Replacing an exponential by a rational function for an exponential well in three dimensions

(a) A particle in three dimensions has H = −∇² + V with V = −1/r − 150e^(−r) (ħ²/2m = 1). E₀ is its lowest energy with angular momentum ℓ = 1. Enclose E₀ using only rational arithmetic for the lower bound.
(b) As in (a), with V = −2/r − 150e^(−r).
(c) As in (a), with V = −4/r − 150e^(−r).

Bounds are rounded outwards (lower ones down, upper ones up). Gaps and percentages come from the rounded numbers as printed.

(a) Writing ψ = rYf(r), with Y a spherical harmonic, makes f a radial function in 5 dimensions, with ∇²f = f″ + 4f′/r and weight r⁴.

For real W(r), integrating ‖f′ + Wf‖² by parts gives H = A†A + U, with A = d/dr + W and U = V + div W − W², where div W = W′ + 4W/r (it is enough to treat f that vanish near r = 0). As A†A ≥ 0, E₀ ≥ inf U, and a number lies under U if the difference can be written with no negative term. Cutting the series of e^r makes the well deeper, so V may be replaced by a rational function under it.

With V ≥ −1/r − 150/(1 + r) and W = (9r + 2)/(r + 1),
  div W − W² = −(81r³ − 47r − 8)/(r(r + 1)²)
  r(r + 1)²(U + 84) = 3r³ + 17r² − 21r + 7 = (63/4)(r − 2/3)² + 3r³ + 5r²/4 ≥ 0
so E₀ ≥ −84.

With V ≥ −1/r − 150/(1 + r + r²/2) and W = (85r + 2)/(3(r² + 2r + 2)),
  div W − W² = −2(3230r³ − 856r² − 1291r − 24)/(9r(r² + 2r + 2)²)
  r(r² + 2r + 2)²(U + 297/4) = 297r⁵/4 + 296r⁴ − 3850r³/9 + 1586r²/9 − 217r/9 + 4/3 = (r − 1/2)²[(r − 1/6)²(297r/4 + 139) + 256(r − 1/16)² + 13r/72 + 17/36] + 161r²/72 + 47r/192 ≥ 0
so E₀ ≥ −297/4 > −74.3.

Upper bound. With the true V, f = e^(−ar) has ⟨H⟩ = a² − a/2 − 150(2a/(2a + 1))⁵, least near a = 4.77. For a = 5, E₀ ≤ 25 − 5/2 − 150(10/11)⁵ < −70.6.

So −74.3 ≤ E₀ ≤ −70.6, a gap of 16% of the kinetic energy (22.8). Numerically (uncertified) E₀ ≈ −72.17. On the same scale the lower bounds −84.0 and −74.3 miss it by 52% and 9.3%, and the upper by 6.9%.

(b) With V ≥ −2/r − 150/(1 + r) and W = (9r + 2)/(r + 1),
  div W − W² = −(81r³ − 47r − 8)/(r(r + 1)²)
  r(r + 1)²(U + 256/3) = 13r³/3 + 56r²/3 − 65r/3 + 6 = (r − 1/2)²(13r/3 + 23) + r/4 + 1/4 ≥ 0
so E₀ ≥ −256/3 > −85.4.

With V ≥ −2/r − 150/(1 + r + r²/2) and W = 2(71r + 3)/(5(r² + 2r + 2)),
  div W − W² = −2(9017r³ − 2018r² − 3622r − 120)/(25r(r² + 2r + 2)²)
  r(r² + 2r + 2)²(U + 153/2) = 153r⁵/2 + 304r⁴ − 10434r³/25 + 3936r²/25 − 506r/25 + 8/5 = (r − 1/2)²[(r − 1/6)²(153r/2 + 5697/25) + 4453r²/25 + 357r/20] + 69r/800 + 7/400 ≥ 0
so E₀ ≥ −153/2 = −76.5.

Upper bound. With the true V, f = e^(−ar) has ⟨H⟩ = a² − a − 150(2a/(2a + 1))⁵, least near a = 4.88. For a = 5, E₀ ≤ 25 − 5 − 150(10/11)⁵ < −73.1.

So −76.5 ≤ E₀ ≤ −73.1, a gap of 14% of the kinetic energy (23.8). Numerically (uncertified) E₀ ≈ −74.53. On the same scale the lower bounds −85.4 and −76.5 miss it by 46% and 8.3%, and the upper by 6.0%.

(c) With V ≥ −4/r − 150/(1 + r) and W = (9r + 2)/(r + 1),
  div W − W² = −(81r³ − 47r − 8)/(r(r + 1)²)
  r(r + 1)²(U + 359/4) = 35r³/4 + 51r²/2 − 85r/4 + 4 = (r − 1/3)²(35r/4 + 76/3) + 6(r − 4/9)² ≥ 0
so E₀ ≥ −359/4 > −89.8.

With V ≥ −4/r − 150/(1 + r + r²/2) and W = (85r + 7)/(3(r² + 2r + 2)),
  div W − W² = −(6460r³ − 892r² − 2627r − 168)/(9r(r² + 2r + 2)²)
  r(r² + 2r + 2)²(U + 408/5) = 408r⁵/5 + 1612r⁴/5 − 17144r³/45 + 5396r²/45 − 617r/45 + 8/3 = (r − 1/2)²(408r³/5 + 404r² + 118r/45 + 83/15) + 16(r − 53/192)² + 739/11520 ≥ 0
so E₀ ≥ −408/5 = −81.6.

Upper bound. With the true V, f = e^(−ar) has ⟨H⟩ = a² − 2a − 150(2a/(2a + 1))⁵, least near a = 5.11. For a = 5, E₀ ≤ 25 − 10 − 150(10/11)⁵ < −78.1.

So −81.6 ≤ E₀ ≤ −78.1, a gap of 14% of the kinetic energy (25.9). Numerically (uncertified) E₀ ≈ −79.42. On the same scale the lower bounds −89.8 and −81.6 miss it by 40% and 8.4%, and the upper by 5.1%.